Certifying the spin gap of an acyclic C₁₂H₁₄ cation in the Hubbard model

The neutral parent is C₁₂H₁₄, with the SMILES [CH2]C(=C)C=CC=CC=CC([CH2])=C. Its 12 carbons, numbered in that order, have one π orbital each, and the 11 bonds are 1–2–3, 4–5–…–11, 2–4 and 10–12. The Hamiltonian is H = −t Σ hᵢⱼ + U Σ nᵢ↑nᵢ↓, where hᵢⱼ = Σσ (c†ᵢσ cⱼσ + h.c.) hops along a bond. Here t = 1 and U = 2, so energies are in units of t.

For 11 π electrons in this finite lattice model, E(S) is the lowest energy with total spin S. Which spin lies lowest, and by how much?

Bounds are rounded outwards (lower ones down, upper ones up). Gaps and ratios come from the rounded numbers.

The Hückel levels are ±2, ±1.879, ±1.532, ±1, ±0.347 and 0 (twice), so 11 free electrons leave an open shell, with one in the two orbitals at 0. That level is spanned by |1⟩ − |3⟩ and |11⟩ − |12⟩, which share no atom. The table has the first four of the six possible spins.

S | multiplets | free electrons | E(S) ≤ (Lanczos vector)
1/2 | 339,768 | −13.52 | −9.5038
3/2 | 283,140 | −13.17 | −9.5519
5/2 | 94,380 | −11.82 | −8.6556
7/2 | 13,728 | −9.29 | −6.8863

The trial states suggest Δ = E(1/2) − E(3/2) ≈ 0.0481, but a positive lower bound on Δ needs a lower bound on E(1/2) above −9.5519. We minimize ⟨H⟩ over moments for which ⟨A†B⟩ is a positive semidefinite matrix, and verify the dual solution in interval arithmetic. The sector enters as ⟨A†Z⟩ = 0 for Z = Σnᵢ − 11 and the total Sᶻ − S and S⁺, which annihilate a multiplet's top state. Moments are averaged over the eight permutations of the atoms that preserve H. Rung 0 draws A and B from 1, cᵢσ, nᵢ, nᵢ↑nᵢ↓, cᵢ↑cᵢ↓ and the spins Sᵢ, and each later rung adds a family, all together with adjoints, spin-rotated images and i ↔ j.

rung | added | moments | seconds | E(1/2) ≥ | E(3/2) ≥ | Δ ≥ | Δ ≤
0 | – | 335 and 335 | 0.7 | −13.5176 | −13.1703 | −3.9657 | 3.6665
1 | nᵢ↓cᵢ↑ on the 12 atoms | 479 and 479 | 0.9 | −10.3880 | −10.0336 | −0.8361 | 0.5298
2 | Sᶻᵢcⱼ↑ + S⁻ᵢcⱼ↓ on the 11 bonds | 938 and 938 | 3.4 | −9.9687 | −9.7786 | −0.4168 | 0.2748
3 | Sᶻᵢcₖ↑ + S⁻ᵢcₖ↓ on the 12 pairs i, k two bonds apart | 1699 and 1699 | 14 | −9.8071 | −9.7043 | −0.2552 | 0.2005
4 | c†ⱼ↓cᵢ↑cᵢ↓ on the 11 bonds | 2611 and 2611 | 32 | −9.7859 | −9.6851 | −0.2340 | 0.1813
5 | nᵢcⱼ↑ on the 11 bonds | 3738 and 3738 | 81 | −9.7152 | −9.6234 | −0.1633 | 0.1196
6 | c†ᵢσ cⱼσ′ and cᵢσ cⱼσ′ on the 11 bonds | 4283 and 4283 | 116 | −9.7144 | −9.6227 | −0.1625 | 0.1189

No rung proves Δ > 0: the last leaves 0.2106 between the bounds on E(1/2), which is 4.4 times the expected gap. The differences of each rung's two lower bounds, −0.3544, −0.1901, −0.1028, −0.1008, −0.0918 and −0.0917 from rung 1 on, are only estimates, and rungs 1, 2, 3, 4, 5 and 6 have the sign opposite to the trial states'.

Fixing Sᶻ = 1/2 alone could never prove this order, since the quartet has such a component too. At rung 3 the bound with no condition on the spin is −9.8105, against −9.8071 for S = 1/2.

Some uncertified moments at rung 6, beside the symmetry-averaged trial states', are:

moment | S = 1/2, optimum | S = 1/2, trial | S = 3/2, optimum | S = 3/2, trial
⟨Sᶻ₁⟩ | 0.123 | 0.042 | 0.316 | 0.323
⟨Sᶻ₂⟩ | −0.022 | −0.015 | −0.056 | −0.066
⟨Sᶻ₄⟩ | 0.020 | 0.118 | 0.117 | 0.125
⟨Sᶻ₅⟩ | −0.002 | 0.001 | 0.001 | −0.011
⟨Sᶻ₆⟩ | 0.008 | 0.063 | 0.056 | 0.056
⟨h₁₂⟩ | 1.130 | 1.139 | 1.115 | 1.130
⟨h₂₄⟩ | 0.930 | 0.896 | 0.948 | 0.921
⟨h₄₅⟩ | 1.303 | 1.275 | 1.254 | 1.272
⟨h₅₆⟩ | 1.126 | 1.160 | 1.165 | 1.169
⟨h₆₇⟩ | 1.239 | 1.183 | 1.183 | 1.191
electrons per orbital at −1.000 | 1.871 | 1.887 | 1.856 | 1.903
electrons per orbital at −0.347 | 1.272 | 0.987 | 1.005 | 0.983
electrons per orbital at 0.000 | 0.849 | 1.000 | 0.989 | 1.000
electrons per orbital at 0.347 | 0.142 | 0.097 | 0.134 | 0.081
electrons per orbital at 1.000 | 0.060 | 0.066 | 0.065 | 0.066

For other values of U the first rungs give these lower bounds on Δ.

U | E(3/2) ≤ | E(1/2) ≤ | difference | rung 1 | rung 2 | rung 3
1 | −11.172 | −11.261 | −0.089 | −0.476 | −0.287 | −0.195
4 | −7.279 | −7.231 | 0.048 | −1.413 | −0.724 | −0.485
8 | −5.070 | −5.037 | 0.033 | −1.864 | −0.963 | −0.684
16 | −3.607 | −3.589 | 0.018 | −1.985 | −0.993 | −0.718